Seven quantum particles joined as a network of 9 bonds: bounds from springs

Seven distinguishable particles of mass 1 move in the one-dimensional continuum at zero total momentum. They are bonded along 12, 13, 23, 25, 34, 45, 46, 47, 67, and H = Σpᵢ²/2mᵢ + Σ_bonds v(r), with ħ = 1. Bound the ground-state energy E for v = ln r and v = r.

Bounds are rounded outwards (lower ones down, upper ones up), and the constants in their formulas in the safe direction. Percentages come from the printed numbers.

If the kinetic energy is at least Σap², with each p conjugate to its bond, then E is at least the sum of the lowest levels e(a) of ap² + v. The naive split divides each particle's 1/2m equally among its bonds. Any springs kr²/2 on the bonds give a split that wastes nothing: if their ground state has ⟨r²⟩ = (1/2)D on a bond, then a = kD²/2 and p = Σₗ⟨rₗ·r⟩pₗ/⟨r²⟩ (optimized Hall–Post). In the tables D, a and e are rounded down in turn, and sums count each bond of a row. For k = 1 the normal modes' z = ω² solve (z − 3)(z⁵ − 15z⁴ + 83z³ − 207z² + 223z − 77) = 0, and are 0.634, 1.74, 3, 3.32, 3.87, 5.44, so Σω = ΣD ≈ 9.97.
bonds | naive a | D | a
12 | 1/4 + 1/6 = 5/12 | 1.10830 | 0.61416
13 | 1/4 + 1/6 = 5/12 | 1.10541 | 0.61096
23 | 1/6 + 1/6 = 1/3 | 1.02993 | 0.53037
25 | 1/6 + 1/4 = 5/12 | 1.15955 | 0.67227
34 | 1/6 + 1/8 = 7/24 | 1.09262 | 0.59690
45 | 1/8 + 1/4 = 3/8 | 1.13243 | 0.64119
46, 47 | 1/8 + 1/4 = 3/8 | 1.09247 | 0.59674
67 | 1/4 + 1/4 = 1/2 | 1.15470 | 0.66666

For v = ln r, scaling gives e(a) ≥ −0.529838 + (ln a)/2. The best springs obey k ∝ 1/D, solved by iteration (0.05 s) and rounded.
bond | naive e | e at k = 1 | tuned k | D | a | e
12 | −0.9676 | −0.7736 | 0.91 | 1.15553 | 0.60753 | −0.7791
13 | −0.9676 | −0.7762 | 0.92 | 1.14779 | 0.60601 | −0.7803
23 | −1.0792 | −0.8470 | 1 | 1.05380 | 0.55524 | −0.8241
25 | −0.9676 | −0.7284 | 0.85 | 1.24322 | 0.65687 | −0.7400
34 | −1.1460 | −0.7879 | 0.93 | 1.13694 | 0.60107 | −0.7844
45 | −1.0203 | −0.7521 | 0.87 | 1.20755 | 0.63430 | −0.7575
46 (×2) | −1.0203 | −0.7880 | 0.92 | 1.14764 | 0.60585 | −0.7804
67 | −0.8765 | −0.7326 | 0.85 | 1.23560 | 0.64885 | −0.7462
Summing over bonds gives E ≥ −9.0654 (naive), −6.9738 (k = 1) and −6.9724 (tuned k). Parabolas α + 3.6 kr²/2 that touch v lie above it, so envelope theory gives Σα + (1/2)Σω ≤ −9.8235 + 4.7440 × √3.6, and E ≤ −0.8223. A Gaussian with variances sD has ⟨H⟩ ≤ 1.1860/s + 4.5 ln s − 5.0384, so E ≤ −6.5391 at s = 0.264. Write it as exp(−ρ²/4s). Any function of this hyperradius ρ sees at most −0.79067∇² + 9 ln ρ − 12.310 in 6 dimensions, the operator that reproduces those terms, so E ≤ −6.6550.
Thus −6.9724 ≤ E ≤ −6.6550. Relative to ⟨T⟩ = 4.5, the three splits fall short by 54%, 7.1% and 7.1%, and the envelope misses by 130%. Tuning the springs closes under 1% of the gap left at k = 1.

For v = r, scaling gives e(a) ≥ 1.01879 a^(1/3). The best springs obey k ∝ 1/√D, solved by iteration (0.05 s) and rounded.
bond | naive e | e at k = 1 | tuned k | D | a | e
12 | 0.7609 | 0.86598 | 0.96 | 1.12908 | 0.61191 | 0.86492
13 | 0.7609 | 0.86448 | 0.96 | 1.12516 | 0.60767 | 0.86292
23 | 0.7063 | 0.82466 | 1 | 1.04058 | 0.54140 | 0.83034
25 | 0.7609 | 0.89248 | 0.93 | 1.19531 | 0.66437 | 0.88897
34 | 0.6756 | 0.85779 | 0.97 | 1.11081 | 0.59844 | 0.85853
45 | 0.7346 | 0.87851 | 0.95 | 1.16077 | 0.64000 | 0.87796
46 (×2) | 0.7346 | 0.85772 | 0.97 | 1.11265 | 0.60042 | 0.85948
67 | 0.8086 | 0.88999 | 0.94 | 1.18469 | 0.65964 | 0.88685
Summing over bonds gives E ≥ 6.6770 (naive), 7.78933 (k = 1) and 7.78945 (tuned k). Parabolas α + 1.54 kr²/2 that touch v lie above it, so envelope theory gives Σα + (1/2)Σω ≤ 3.0416 + 4.8844 × √1.54, and E ≤ 9.1030. A Gaussian with variances sD has ⟨H⟩ ≤ 1.2211/s + 7.6327 √s, so E ≤ 7.8308 at s = 0.468. Functions of its hyperradius see at most −0.81407∇² + 3.2481 ρ in 6 dimensions, so E ≤ 7.8179.
Thus 7.78945 ≤ E ≤ 7.8179. Relative to the best upper bound, the three splits fall short by 15%, 0.37% and 0.36%, and the envelope misses by 16%. Tuning the springs closes under 1% of the gap left at k = 1.